The vorticity at which a superconducting ring nucleates in a non-uniform field

The linearized Ginzburg–Landau operator H = (−i∇ − A)² acts on the continuum ring 2/3 < r < 1, with ∂ψ/∂r = 0 at r = 2/3 and ∂ψ/∂r = −½ψ at r = 1. The field is B = 6 − 16r², in the hole too, plus a line of 0.5 flux quanta at the centre, so A_φ = 0.5/r + 3r − 4r³. Which angular factor e^(imφ) has the lowest level E, and what is E?

Bounds are rounded outwards (lower ones down, upper ones up). Gaps come from the printed numbers.

The enclosed flux is Φ = 0.5 + 3r² − 4r⁴ quanta, and sector m has the potential (m − Φ)²/r². Since −0.5 ≤ Φ ≤ 169/162, any m < −1 or m > 2 has a higher potential everywhere than the nearer of those two, and can't be lowest. Put r = 2/3 + (1/3)x and call the radial function f(x). For f > 0 obeying the boundary conditions, a sector's lowest level lies within the range of Hf/f (Barta). When its numerator and denominator are expanded in x^j(1 − x)^(n − j), with n the larger degree, Hf/f is a weighted mean of the ratios of their coefficients. Numerical solutions suggest separating the sectors at 2.38.

m = 1: Hf = [−(104976 + 104976x + 26244x²)f″ − (52488 + 26244x)f′ + (49 − 560x − 332x² + 10144x³ + 24052x⁴ + 18304x⁵ + 6304x⁶ + 1024x⁷ + 64x⁸)f]/(11664 + 11664x + 2916x²), with f′(1) = −(1/6)f(1) and f′(0) = 0.
  f = 53 − 5x² − 2x³ + 2x⁴, f′ = −10x − 6x² + 8x³,
  Hf/f = (1052357 + 2804672x − 437745x² − 1926602x³ + 437826x⁴ + 918936x⁵ + 192900x⁶ − 65064x⁷ − 16632x⁸ + 18880x⁹ + 10240x¹⁰ + 1920x¹¹ + 128x¹²)/(618192 + 618192x + 96228x² − 81648x³ − 14580x⁴ + 17496x⁵ + 5832x⁶).
The ratios are 1052357/618192 ≈ 1.702, 15432956/8036496 ≈ 1.920, 99869209/47697012 ≈ 2.094, 379471448/170883432 ≈ 2.221, 947087478/411587568 ≈ 2.301, 1641542976/702120312 ≈ 2.338, 2033259894/869883624 ≈ 2.337, 1821069864/788760504 ≈ 2.309, 1177142301/519607872 ≈ 2.265, 539766180/242605368 ≈ 2.225, 168423057/76238820 ≈ 2.209, 32542560/14486688 ≈ 2.246, 2991816/1259712 ≈ 2.375, all below 2.38.

m = −1: Hf = [−(104976 + 104976x + 26244x²)f″ − (52488 + 26244x)f′ + (109561 − 26480x − 89756x² − 31328x³ + 18868x⁴ + 18304x⁵ + 6304x⁶ + 1024x⁷ + 64x⁸)f]/(11664 + 11664x + 2916x²).
  f = 6 + x² − x³, f′ = 2x − 3x²,
  Hf/f = (447414 + 156048x + 253369x² − 87813x³ + 49932x⁴ + 168252x⁵ + 88020x⁶ + 5580x⁷ − 11616x⁸ − 5280x⁹ − 960x¹⁰ − 64x¹¹)/(69984 + 69984x + 29160x² − 8748x⁴ − 2916x⁵).
The ratios are 447414/69984 ≈ 6.39, 5077602/839808 ≈ 6.05, 26421619/4578120 ≈ 5.77, 83037978/14959080 ≈ 5.55, 174841092/32533812 ≈ 5.37, 258817356/49414536 ≈ 5.24, 275182434/53441532 ≈ 5.15, 210911364/41115600 ≈ 5.13, 114918102/22030380 ≈ 5.22, 42738354/7820712 ≈ 5.46, 9834939/1653372 ≈ 5.95, 1062882/157464 ≈ 6.75, all above 2.38.

m = 0: Hf = [−(104976 + 104976x + 26244x²)f″ − (52488 + 26244x)f′ + (28561 − 13520x − 45044x² − 10592x³ + 21460x⁴ + 18304x⁵ + 6304x⁶ + 1024x⁷ + 64x⁸)f]/(11664 + 11664x + 2916x²).
  f = 51 − 3x³ − x⁴ + x⁵, f′ = −9x² − 4x³ + 5x⁴,
  Hf/f = (1456611 + 1200048x + 1324428x² − 547143x³ − 835597x⁴ + 454617x⁵ + 384804x⁶ − 46608x⁷ − 83700x⁸ − 15756x⁹ + 8928x¹⁰ + 5088x¹¹ + 960x¹² + 64x¹³)/(594864 + 594864x + 148716x² − 34992x³ − 46656x⁴ − 8748x⁵ + 8748x⁶ + 2916x⁷).
The ratios are 1456611/594864 ≈ 2.45, 20135991/8328096 ≈ 2.42, 129340662/53686476 ≈ 2.41, 509815479/210993012 ≈ 2.42, 1372023938/563980644 ≈ 2.43, 2655525546/1082582496 ≈ 2.45, 3795326820/1535055300 ≈ 2.47, 4050560682/1627699536 ≈ 2.49, 3226992939/1290443724 ≈ 2.50, 1896534567/755372304 ≈ 2.51, 800388054/317295792 ≈ 2.52, 230170815/90568044 ≈ 2.54, 40520736/15746400 ≈ 2.57, 3306744/1259712 ≈ 2.63, all above 2.38.

m = 2: Hf = [−(104976 + 104976x + 26244x²)f″ − (52488 + 26244x)f′ + (24025 + 12400x + 44380x² + 30880x³ + 26644x⁴ + 18304x⁵ + 6304x⁶ + 1024x⁷ + 64x⁸)f]/(11664 + 11664x + 2916x²).
  f = 13 − x², f′ = −2x,
  Hf/f = (522277 + 476128x + 657891x² + 389040x³ + 301992x⁴ + 207072x⁵ + 55308x⁶ − 4992x⁷ − 5472x⁸ − 1024x⁹ − 64x¹⁰)/(151632 + 151632x + 26244x² − 11664x³ − 2916x⁴).
The ratios are 522277/151632 ≈ 3.44, 5698898/1667952 ≈ 3.42, 28445508/8214372 ≈ 3.46, 85466016/23852880 ≈ 3.58, 171119142/45230076 ≈ 3.78, 238636692/58524120 ≈ 4.08, 234959616/52333452 ≈ 4.49, 161453088/31936032 ≈ 5.06, 74145861/12728340 ≈ 5.83, 20535930/2991816 ≈ 6.86, 2598156/314928 ≈ 8.25, all above 2.38.

So the ground state has m = 1. Polynomials fitted to flatten Hf/f about the numerical energies, checked exactly, for it and for m = 0, which lies about 0.284 higher:
degree | E ≥ | E ≤ | m = 0 level ≥ | ≤ | E's gap/splitting | seconds
3 | 1.92 | 2.83 | 2.1 | 3.2 | 3.2 | 0.01
4 | 2.10 | 2.32 | 2.38 | 2.61 | 0.77 | 0.02
6 | 2.20788 | 2.20813 | 2.4915 | 2.4934 | 8.8e-4 | 0.03
8 | 2.207966 | 2.208030 | 2.492450 | 2.492473 | 2.3e-4 | 0.03
11 | 2.207997414 | 2.207997465 | 2.492461250 | 2.492461292 | 1.8e-7 | 0.05

The candidate sectors' lowest levels are about 5.660 (m = −1), 2.492 (m = 0), 2.208 (m = 1) and 4.862 (m = 2).

The lowest sector as B is scaled, with the flux line fixed:
factor | m | lower | upper
0.3 | 1 | 2.0565 | 2.0566
0.55 | 1 | 2.0795 | 2.0796
0.85 | 1 | 2.1527 | 2.1528
1 | 1 | 2.2079 | 2.2080
1.1 | 1 | 2.2517 | 2.2518